Weighted clusters for the transverse-field Ising ferromagnet on the doubled hexagonal close-packed lattice, J = (−0.3, −0.2, −1), h = 3

Spins 1/2 with Pauli matrices X, Y, Z sit on the infinite doubled hexagonal close-packed lattice (two copies, or layers, joined site by site). Its 3D cell has four sites (A1 to A4), and A1(1,0,0) is A1 shifted by (1,0,0) cells. Each cell's 26 bonds form three symmetry classes:
class 1, J₁ = −0.3: A1–A1(1,0,0), A1–A1(0,1,0), A1–A1(1,1,0), A2–A2(1,0,0), A2–A2(0,1,0), A2–A2(1,1,0), A3–A3(1,0,0), A3–A3(0,1,0), A3–A3(1,1,0), A4–A4(1,0,0), A4–A4(0,1,0), A4–A4(1,1,0) (in a layer, making sheets)
class 2, J₂ = −0.2: A1–A3, A1–A3(−1,0,0), A1–A3(0,1,0), A1–A3(0,0,−1), A1–A3(−1,0,−1), A1–A3(0,1,−1), A2–A4, A2–A4(−1,0,0), A2–A4(0,1,0), A2–A4(0,0,−1), A2–A4(−1,0,−1), A2–A4(0,1,−1) (in a layer, making separate nets)
class 3, J₃ = −1: A1–A2, A3–A4 (rungs, making dimers)
H = Σ J ZᵢZⱼ − h Σ Xᵢ counts each bond once, with h = 3. Bound the ground-state energy per site, e.

Bounds are rounded outwards (lower ones down, upper ones up), and a tiny safety margin can shift even round values. Gaps and percentages come from the printed numbers.

Let z₁, z₂, z₃ be the means of ⟨ZZ⟩ over each class and x that of ⟨X⟩ over the sites. Then e = −0.9 z₁ − 0.6 z₂ − 0.5 z₃ − 3x. A site's X term anticommutes with its half of its bonds, of norm 2. Their squares add, so e ≥ −√(3² + 2²) ≥ −3.6056.

Any state bounds e from above. These repeat a unit along the given cell vectors, perhaps with commuting or disjoint gates on top, so that interval arithmetic can evaluate them on the infinite lattice.
optimized unit | repeated by | e ≤
four unentangled spins | (1,0,0) (0,1,0) (0,0,1) | −3.125 + 10⁻⁶
four spins with 26 commuting gates exp(−iθSᶻSᶻ), one a bond, in local axes | (1,0,0) (0,1,0) (0,0,1) | −3.1465
one 16-site cluster | (2,2,0) (1,0,1) (1,0,−1) | −3.1405
one 16-site cluster joined by four 4-site gates | (2,2,0) (1,0,1) (1,0,−1) | −3.1440

For Anderson's cluster bound, spread one cell's total couplings, −3.6 for z₁, −2.4 for z₂, −2 for z₃ and −12 for x, over the matching terms in a cluster, to make an operator W. Averaged over its symmetry copies, ⟨W⟩ = 4e in the ground state, so e ≥ λ/4 for its lowest eigenvalue λ. The weights can be tuned, and other terms added with weights that cancel over equivalent places, since neither changes that average. These are five of 37 clusters tried with tuned weights, each the best trade-off of bound and simplicity in its size range, except IV, picked as a weaker contrast:
I, a class-1 triangle with three of its 26 neighbours: A1, A1(1,0,0), A1(0,−1,0), A2(1,0,0), A3, A3(0,0,−1)
II, a class-1 bond with six of its 20 neighbours: A1, A1(1,0,0), A1(0,−1,0), A1(1,1,0), A3, A3(0,0,−1), A2, A2(1,0,0)
III, a tetrahedron with seven of its 29 neighbours: A1, A3, A3(−1,0,0), A3(0,1,0), A2, A1(1,0,0), A1(−1,0,0), A1(0,1,0), A1(0,−1,0), A1(1,1,0), A1(−1,−1,0)
IV, A1 with six of its 13 neighbours and four further sites: A1, A3, A3(−1,0,0), A3(0,1,0), A3(0,0,−1), A3(−1,0,−1), A3(0,1,−1), A1(0,0,1), A1(0,0,−1), A2(0,0,1), A2(0,0,−1)
V, a tetrahedron with eight of its 29 neighbours: A1, A3, A3(−1,0,0), A3(0,1,0), A1(0,0,1), A2, A1(1,0,0), A1(−1,0,0), A1(0,1,0), A1(0,−1,0), A1(1,1,0), A1(−1,−1,0)

The table has certified lower bounds on e, with the number of free weights in brackets. The gap is from a row's best bound to the best trial state's energy, relative to that energy's magnitude, 3.1465.
cluster | sites | bonds by class | equal weights | tuned weights | added pair terms | added three-site terms | gap | seconds
I | 6 | 3+6+1 | −3.3861 | −3.2690 (5) | −3.2689 (9) | −3.2689 (23) | 3.9% | 0.4
II | 8 | 6+6+2 | −3.3153 | −3.2360 (8) | −3.2311 (22) | −3.2306 (80) | 2.7% | 2
III | 11 | 15+9+1 | −3.3524 | −3.2006 (7) | −3.1985 (15) | −3.1984 (69) | 1.6% | 8
IV | 11 | 6+12+2 | −3.3355 | −3.3162 (4) | −3.3097 (12) | −3.3095 (38) | 5.2% | 2
V | 12 | 15+12+1 | −3.3614 | −3.1979 (9) | −3.1944 (19) | not run | 1.5% | 6
On V, tuned weights close 76% of the gap from −3.3614 and added pair terms 1.6%. The 8 sites of II beat the 11 of IV by 0.0789.

Number the sites of III from 1 to 11. Each row's terms share its weight evenly.
for | terms | equal weight | mean in a ground state of that W | tuned weight
z₁ | 1–6, 1–7, 1–8, 1–9, 1–10, 1–11 | −1.44 | 0.326 | −3.9
z₁ | 2–3, 2–4, 3–4 | −0.72 | 0.278 | 0.1
z₁ | 6–9, 7–11, 8–10 | −0.72 | 0.232 | 0.1
z₁ | 6–10, 7–8, 9–11 | −0.72 | 0.222 | 0.1
z₂ | 1–2, 1–3, 1–4 | −0.8 | 0.386 | −2.5
z₂ | 2–6, 2–9, 3–7, 3–11, 4–8, 4–10 | −1.6 | 0.262 | 0.1
z₃ | 1–5 | −2 | 0.737 | −2
x | 1 | −12/11 | 0.567 | −7.6
x | 2, 3, 4 | −36/11 | 0.880 | −1.2
x | 5 | −12/11 | 0.656 | −1.3
x | 6, 7, 8, 9, 10, 11 | −72/11 | 0.916 | −1.9
Equal weights let x be 0.567 on site 1 but 0.916 on the equivalent site 6. Tuning gives these two terms the weights −7.6 and −0.32, and both means become 0.838 in a mixture of the tuned W's lowest states. With these rounded weights, interval Cholesky factorization proves W ≥ −12.8031, so e ≥ −3.2008. The table's −3.2006 comes from a separate certificate, with the weights tuned to seven decimals.

That optimum still tells apart operators that the lattice makes equivalent. Added terms equalize the set below, the best of up to four tried, using three of the eight further free weights.
added terms | mean beforehand | weight
Y₁Y₆, Y₁Y₈, Y₁Y₁₀, Y₁Y₇, Y₁Y₉, Y₁Y₁₁ | −0.057 | −1.08
Y₂Y₄, Y₂Y₃, Y₃Y₄ | −0.046 | 0.4
Y₈Y₁₀, Y₆Y₉, Y₇Y₁₁ | −0.046 | 0.43
Y₆Y₁₀, Y₇Y₈, Y₉Y₁₁ | −0.047 | 0.25
The eleven earlier weights are now −5.43, 0.71, 0.7, 0.42, −2.45, 0.05, −2, −8.6, −0.36, −1.36, −1.68. With this rounding, W ≥ −12.7964, so e ≥ −3.1991, a gain of 0.0017. The table's −3.1985 comes from a separate certificate, with all 15 free weights tuned to seven decimals.

The best lower bound is the table's entry for V with added pair terms, whose certificate isn't printed. So −3.1944 ≤ e ≤ −3.1465, which is 0.0215 to 0.0694 below the unentangled state's −3.125. Quantum Monte Carlo on 1024 sites at temperature 1/10 gives an uncertified −3.1476 ± 0.0011, 98% of the way from the lower bound to the upper.
uncertified mean | optimum of cluster V | best trial state | difference × coefficient in e
z₁ | 0.3199 | 0.3961 | −0.0686
z₂ | 0.3277 | 0.3908 | −0.0379
z₃ | 0.3798 | 0.4356 | −0.0279
x | 0.8400 | 0.7792 | 0.1824
The last column adds up to 0.0480, which differs from cluster V's gap of 0.0479 owing to rounding.

Retuning cluster III, without added terms, at other values of h gives these bounds, beside its uncertified means:
h | e ≥ | z₁ | z₂ | z₃ | x
0 | −2.0001 | 1.00 | 1.00 | 1.00 | 0.00
1 | −2.1257 | 0.94 | 0.94 | 0.94 | 0.25
2 | −2.5113 | 0.72 | 0.73 | 0.74 | 0.53
4 | −4.1089 | 0.13 | 0.14 | 0.21 | 0.95
5 | −5.0748 | 0.08 | 0.09 | 0.14 | 0.98
7 | −7.0464 | 0.04 | 0.05 | 0.09 | 0.99
Used as a trial state at another h, the original ground state has energy e + (−x)(h − 3), which can't be below that row's bound. Since e ≤ −3.1465, h = 4 gives x ≤ (−4.1089 + 3.1465)/(−1) ≤ 0.963 and h = 2 gives x ≥ (−2.5113 + 3.1465)/1 ≥ 0.635.